Vibrational levels v = 0 to 3 of ¹²⁸Te¹⁹F

The ²Π state of ¹²⁸Te¹⁹F, not rotating and with electron spin ignored, is modelled in cm⁻¹ on the whole line by

H = −3.302 d²/dx² + V, V = 30180y² − 200y³ + 1700y⁴ + 1100y⁵ + 1500y⁶, y = 1 − e⁻ˣ < 1.

Here x = 1.8(r − 1.915) for a bond length r in Å, and the reduced mass 16.541 u gives the kinetic coefficient K = 3.302. V was fitted to CCSD(T)/def2-TZVPP energies from 1.72 to 2.25 Å (rms error 0.3 cm⁻¹ about its unrounded minimum) and made to keep a single well outside that range; the rounded numbers define H.

Enclose the eigenvalues E₀ < … < E₃. Could a single Morse curve have these 4 levels? All claims are about this model, not about experiment.

Bounds, including derived ones and any figure marked "at least", are rounded outwards (lower ones down, upper ones up). Unless stated otherwise, widths and differences come from the printed numbers.

A lower bound on E₃ from a trial function needs one on E₄ first. The Morse curve M = 30300y² − 4 lies under V, since V − M ≈ 4 − 120y² − 200y³ + 1700y⁴ + 1100y⁵ + 1500y⁶ is never negative for y ≤ 1 (Sturm's theorem). Its levels, 632.6155(v + ½) − 3.302(v + ½)² − 4, are lower bounds by the min–max principle: E₀ ≥ 311.4, E₁ ≥ 937.4, E₂ ≥ 1556.9, E₃ ≥ 2169.7 and E₄ ≥ 2775.9.

As trial functions take φ_v = exp(−(95.29 − v)x − 95.8e⁻ˣ) L_v^(190.58 − 2v)(191.6e⁻ˣ), with L a Laguerre polynomial. They are the eigenfunctions of a Morse curve close to 30305(y − 0.000104)², and their mean energies ε and variances σ² are rational. Kato's inequalities, ε − σ²/(β − ε) ≤ E_v ≤ ε + σ²/(ε − α) for E_(v−1) ≤ α < ε < β ≤ E_(v+1), pass each level's best bound so far to its neighbour. Going down, the first step is 2172.674627 − 3.5760/(2775.9 − 2172.674627) for E₃. Going up from E₀ ≤ 314.99136, the first step is 940.263216 + 0.5876/625.271856 for E₁.

v | ε | σ² | lower | upper
0 | 314.991355 | 0.3951 | 314.99072 | 314.99136
1 | 940.263216 | 0.5876 | 940.26226 | 940.26416
2 | 1559.478809 | 1.3678 | 1559.47657 | 1559.48102
3 | 2172.674627 | 3.5760 | 2172.66869 | 2172.68046

Lehmann's method uses all functions at once: if (H − λ)(H − 2775.9) is negative on a j-dimensional space, at least j levels lie between λ and 2775.9, and as at most 4 lie below that, E_(4−j) > λ. Take exp(−(92.29 + k)x − 95.8e⁻ˣ) for k = 0, …, N − 1, which span φ₀ to φ₃ at N = 4. With Ritz values from above, the widths, in parts per million of the fundamental (625.3 cm⁻¹), are as follows. The first row is the table above, and the others are taken before rounding. Only the first row's time includes optimizing the exponents.

functions | E₀ | E₁ | E₂ | E₃ | time
one each | 1.0 | 3.0 | 7.1 | 19 | 500 ms
N = 4 | 0.047 | 0.32 | 1.4 | 8.9 | 10 ms
N = 8 | <0.001 | <0.001 | <0.001 | 0.48 | 10 ms
N = 12 | <0.001 | <0.001 | <0.001 | <0.001 | 10 ms

Combining the same 4 functions divides the width by 21 for E₀, and by 2.1 for E₃. To these digits no ε falls below its level, though only that of φ₀ is an upper bound in general. The best of these enclosures for ¹²⁸Te¹⁹F, rounded outwards, are:

v | E_v | E_v − 2E_(v−1) + E_(v−2)
0 | [314.99104, 314.99105] | –
1 | [940.26297, 940.26298] | –
2 | [1559.47861, 1559.47862] | [−6.05631, −6.05627]
3 | [2172.67311, 2172.67312] | [−6.02116, −6.02112]

A Morse spectrum has equal second differences, so these levels are not one. Extrapolating it from the lowest three gives 3E₂ − 3E₁ + E₀ for v = 3. That lies in [2172.63793, 2172.63800], and is too low by at least 0.035 cm⁻¹.

Gaps and ratios use the printed bounds unless stated. Intermediate decimals and uncertified values are each rounded from full precision.